Bound states of a waveguide junction with four leads

· · · · · · ↑ · ↑
· · · · · A B C D
· · · · · E · · ·
· F · · · G H I ·
· J K L M N · ↓ ·
← O · · · P · · ·

The lettered columns are 3, 4, 4, 3, 3, 5, 4 and 5 wide, and the rows, from the top, 5, 4, 4, 4 and 3 high. Each arrow continues its row or column to infinity. With hard walls, bound the eigenvalues λₙ of −∇² below the continuum.

Bounds are rounded outwards (lower ones down, upper ones up). Gaps and binding energies come from the printed numbers.

The leads are 3, 4 and 5 wide, so the continuum's edge is π²/25 = 0.3947842. Hersch's method gives each shared border its own number p, and adds p∫ψ² over that border to the energy on one side and −p∫ψ² on the other, which changes nothing in total. Each piece then separates into intervals with these Robin coefficients at their ends (∞ at walls), and λ₁ is at least the lowest piece's level. The table gives each interval's two coefficients and its ground state, with rounded constants and coordinates measured within the piece, and adds up the exact levels, each rounded down.

piece | x ends: ground state | y ends: ground state | level ≥
A | (∞, −0.31): sin(0.152x) | (0.89, ∞): sin(0.522(5−y)) | 0.023 + 0.272 = 0.295
B | (0.31, 0.28): cos(0.306x − 0.79) | (∞, 0.32): sin(0.440y) | 0.093 + 0.193 = 0.286
C | (−0.28, 0.01): cosh(0.323(4−x) + 0.031) | (∞, ∞): sin(πy/5) | −0.105 + 0.394 = 0.289
D | (−0.01, ∞): sin(0.308(5−x)) | (∞, 0.32): sin(0.440y) | 0.094 + 0.193 = 0.287
E | (∞, ∞): sin(πx/3) | (0.51, −0.89): cosh(0.890y + 0.65) | 1.096 − 0.793 = 0.303
F | (∞, ∞): sin(πx/3) | (−0.9, ∞): sinh(0.899(4−y)) | 1.096 − 0.808 = 0.288
G | (∞, 0.57): sin(0.742x) | (0.51, −0.51): exp(0.51y) | 0.550 − 0.261 = 0.289
H | (−0.57, 0.32): cosh(0.571(5−x) + 0.63) | (∞, ∞): sin(πy/4) | −0.327 + 0.616 = 0.289
I | (−0.32, ∞): sinh(0.236(4−x)) | (0.57, ∞): sin(0.586(4−y)) | −0.056 + 0.342 = 0.286
J | (∞, −0.28): sin(0.227x) | (0.63, 0.9): sin(0.494(4−y) + 0.50) | 0.051 + 0.243 = 0.294
K | (0.28, −0.56): cosh(0.564x + 0.54) | (∞, ∞): sin(πy/4) | −0.319 + 0.616 = 0.297
L | (0.56, −0.57): cosh(0.570x + 2.4) | (∞, ∞): sin(πy/4) | −0.326 + 0.616 = 0.290
M | (0.57, −0.57): exp(0.57x) | (∞, ∞): sin(πy/4) | −0.325 + 0.616 = 0.291
N | (0.57, ∞): sin(0.742(3−x)) | (0.9, −0.51): sinh(0.505y + 0.63) | 0.550 − 0.256 = 0.294
O | (0.9, ∞): sin(0.804(3−x)) | (∞, −0.63): sinh(0.596y) | 0.646 − 0.355 = 0.291
P | (∞, ∞): sin(πx/3) | (∞, −0.9): sinh(0.891y) | 1.096 − 0.795 = 0.301

The lead at O, with p = −0.9, has π²/9 − 0.9² ≥ 0.286, the leads at B and D, with p = −0.32, have π²/25 − 0.32² ≥ 0.292 and the lead at I, with p = −0.57, has π²/16 − 0.57² ≥ 0.291. So λ₁ ≥ 0.286.

Cutting off a lead 1.5 widths down with a Robin wall of coefficient κ leaves a tail that costs at least its threshold minus κ². So λₙ is at least the smaller of that and the cut region's n-th level, which finite elements bound by Lehmann–Goerisch. The same functions, with tails that decay at the rate κ, give upper bounds. Binding is the edge minus the upper bound.

n | widest lead's κ | lower | upper | binding/edge | gap/binding
1 | 0.2736 | 0.319869 | 0.319881 | 19.0% | 0.016%
2 | 0.1307 | 0.377663 | 0.377672 | 4.33% | 0.053%

Neumann cuts at the arrows' tails (Robin ones in narrower leads) leave level 3 at or above 0.5767, so exactly two levels lie below the edge. The maps give the trial probabilities in percent (uncertified), with the sign of ψ, or ± where both signs matter.

n = 1, with 19% in the leads:
 ·  ·  ·  ·  5 58 13  5
 ·  ·  ·  · <1  ·  ·  ·
<1  ·  ·  · <1 <1 <1  ·
<1 <1 <1 <1 <1  ·  ·  ·
<1  ·  ·  · <1  ·  ·  ·

n = 2, with 42% in the leads:
  ·   ·   ·   ·  −1  −6  +9 +42
  ·   ·   ·   ·  <1   ·   ·   ·
 <1   ·   ·   ·  <1  <1  <1   ·
 <1  <1  <1  <1  <1   ·   ·   ·
 <1   ·   ·   ·  <1   ·   ·   ·